Testing twelve moments of three boson modes

The a are boson annihilation operators. Does any state have these means?
  (a) ⟨a₃⟩ = −0.25, ⟨a₂a₃⟩ = 0.05, ⟨a₁†a₁⟩ = 0.25, ⟨a₂†a₂⟩ = 1.1, ⟨a₃†a₃⟩ = 0.55, ⟨a₃†a₃²⟩ = −0.6, ⟨a₁†a₁a₂⟩ = 0.3, ⟨a₁†a₁a₃⟩ = −0.6, ⟨a₁†²a₁²⟩ = 0, ⟨a₃†a₂a₃⟩ = 0.3, ⟨a₃†²a₃²⟩ = 0.4, ⟨a₁†a₃†a₁a₃⟩ = 0.3
  (b) ⟨a₃⟩ = 0.15, ⟨a₂a₃⟩ = −0.2, ⟨a₁†a₁⟩ = 0.35, ⟨a₂†a₂⟩ = 0.5, ⟨a₃†a₃⟩ = 0.45, ⟨a₃†a₃²⟩ = 0, ⟨a₁†a₁a₂⟩ = 0.05, ⟨a₁†a₁a₃⟩ = 0.05, ⟨a₁†²a₁²⟩ = 0.2, ⟨a₃†a₂a₃⟩ = −0.2, ⟨a₃†²a₃²⟩ = 0, ⟨a₁†a₃†a₁a₃⟩ = 0.05
  (c) ⟨a₃⟩ = −0.2, ⟨a₂a₃⟩ = 0.2, ⟨a₁†a₁⟩ = 0.7, ⟨a₂†a₂⟩ = 0.2, ⟨a₃†a₃⟩ = 0.15, ⟨a₃†a₃²⟩ = 0.1, ⟨a₁†a₁a₂⟩ = −0.25, ⟨a₁†a₁a₃⟩ = −0.1, ⟨a₁†²a₁²⟩ = 0.3, ⟨a₃†a₂a₃⟩ = 0, ⟨a₃†²a₃²⟩ = 0.6, ⟨a₁†a₃†a₁a₃⟩ = 0.8
  (d) ⟨a₃⟩ = 0.04, ⟨a₂a₃⟩ = −0.04, ⟨a₁†a₁⟩ = 1.04, ⟨a₂†a₂⟩ = 0.6, ⟨a₃†a₃⟩ = 0.2, ⟨a₃†a₃²⟩ = 0, ⟨a₁†a₁a₂⟩ = −0.12, ⟨a₁†a₁a₃⟩ = 0, ⟨a₁†²a₁²⟩ = 0.64, ⟨a₃†a₂a₃⟩ = 0, ⟨a₃†²a₃²⟩ = 0.16, ⟨a₁†a₃†a₁a₃⟩ = 0

(a) For A = x₁·a₂ + x₂·a₃† + x₃·a₁†a₁ + x₄·a₃†a₃ with real x, every state has ⟨A†A⟩ = xᵀMx ≥ 0. Here Mᵢⱼ is the real part of ⟨Oᵢ†Oⱼ⟩, for the operators O in A. The given means are real, so the adjoint of each operator has the same mean:
  M₁₁ = ⟨a₂†a₂⟩; M₁₂ = ⟨a₂a₃⟩; M₁₃ = ⟨a₁†a₁a₂⟩; M₁₄ = ⟨a₃†a₂a₃⟩
  M₂₂ = 1 + ⟨a₃†a₃⟩; M₂₃ = ⟨a₁†a₁a₃⟩; M₂₄ = ⟨a₃⟩ + ⟨a₃†a₃²⟩
  M₃₃ = ⟨a₁†a₁⟩ + ⟨a₁†²a₁²⟩; M₃₄ = ⟨a₁†a₃†a₁a₃⟩
  M₄₄ = ⟨a₃†a₃⟩ + ⟨a₃†²a₃²⟩
With the given numbers, M = [[1.1, 0.05, 0.3, 0.3], [0.05, 1.55, −0.6, −0.85], [0.3, −0.6, 0.25, 0.3], [0.3, −0.85, 0.3, 0.95]]. No principal 2 × 2 minor is negative. Completing squares,
  20xᵀMx = (1/5)(6x₁ − 12x₂ + 5x₃ + 6x₄)² + (1/55)(77x₁ + 11x₂ − 13x₄)² + (1/1056)(187x₁ + 96x₄)² − (12107/96)x₁².

The squared forms are independent, so a negative coefficient makes xᵀMx negative for some x, and no state has these means. For example, A = a₂ − a₃† − 2a₁†a₁ demands 1 + 4⟨a₁†a₁⟩ − 2⟨a₂a₃⟩ + ⟨a₂†a₂⟩ + ⟨a₃†a₃⟩ − 4⟨a₁†a₁a₂⟩ + 4⟨a₁†a₁a₃⟩ + 4⟨a₁†²a₁²⟩ ≥ 0, but 1 + 4·0.25 − 2·0.05 + 1.1 + 0.55 − 4·0.3 + 4·(−0.6) = −0.05.

(b) With the given numbers, M = [[0.5, −0.2, 0.05, −0.2], [−0.2, 1.45, 0.05, 0.15], [0.05, 0.05, 0.55, 0.05], [−0.2, 0.15, 0.05, 0.45]]. Completing squares,
  20xᵀMx = (1/9)(−4x₁ + 3x₂ + x₃ + 9x₄)² + (1/63)(−4x₁ + 42x₂ + x₃)² + (5/8631)(19x₁ + 137x₃)² + (1063/137)x₁².

No square has a negative coefficient, which proves nothing by itself. But the means are those of (2 + a₁† + a₂† + 2a₃† + a₁†a₂† + a₁†a₃† + a₁†² − 2a₂†a₃† − a₂†²)|0⟩, of squared norm 20.

(c) With the given numbers, M = [[0.2, 0.2, −0.25, 0], [0.2, 1.15, −0.1, −0.1], [−0.25, −0.1, 1, 0.8], [0, −0.1, 0.8, 0.75]]. Completing squares,
  20xᵀMx = (1/4)(4x₁ + 4x₂ − 5x₃)² + (1/15)(−2x₂ + 16x₃ + 15x₄)² + (1/4215)(281x₂ + 77x₃)² − (5309/1124)x₃².

No state has these means: A = a₂ + a₁†a₁ − a₃†a₃ demands ⟨a₁†a₁⟩ + ⟨a₂†a₂⟩ + ⟨a₃†a₃⟩ + 2⟨a₁†a₁a₂⟩ − 2⟨a₃†a₂a₃⟩ − 2⟨a₁†a₃†a₁a₃⟩ + ⟨a₁†²a₁²⟩ + ⟨a₃†²a₃²⟩ ≥ 0, but 0.7 + 0.2 + 0.15 + 2·(−0.25) − 2·0.8 + 0.3 + 0.6 = −0.15.

(d) With the given numbers, M = [[0.6, −0.04, −0.12, 0], [−0.04, 1.2, 0, 0.04], [−0.12, 0, 1.68, 0], [0, 0.04, 0, 0.36]]. Completing squares,
  25xᵀMx = (1/9)(x₂ + 9x₄)² + (3/14)(−x₁ + 14x₃)² + (1/2898)(207x₁ − 14x₂)² + (6173/207)x₂².

The means pass, and are those of (1 − a₁† − a₂† + 3a₁†a₂† + 2a₁†² − a₂†a₃† + a₂†² − a₃†²)|0⟩, of squared norm 25.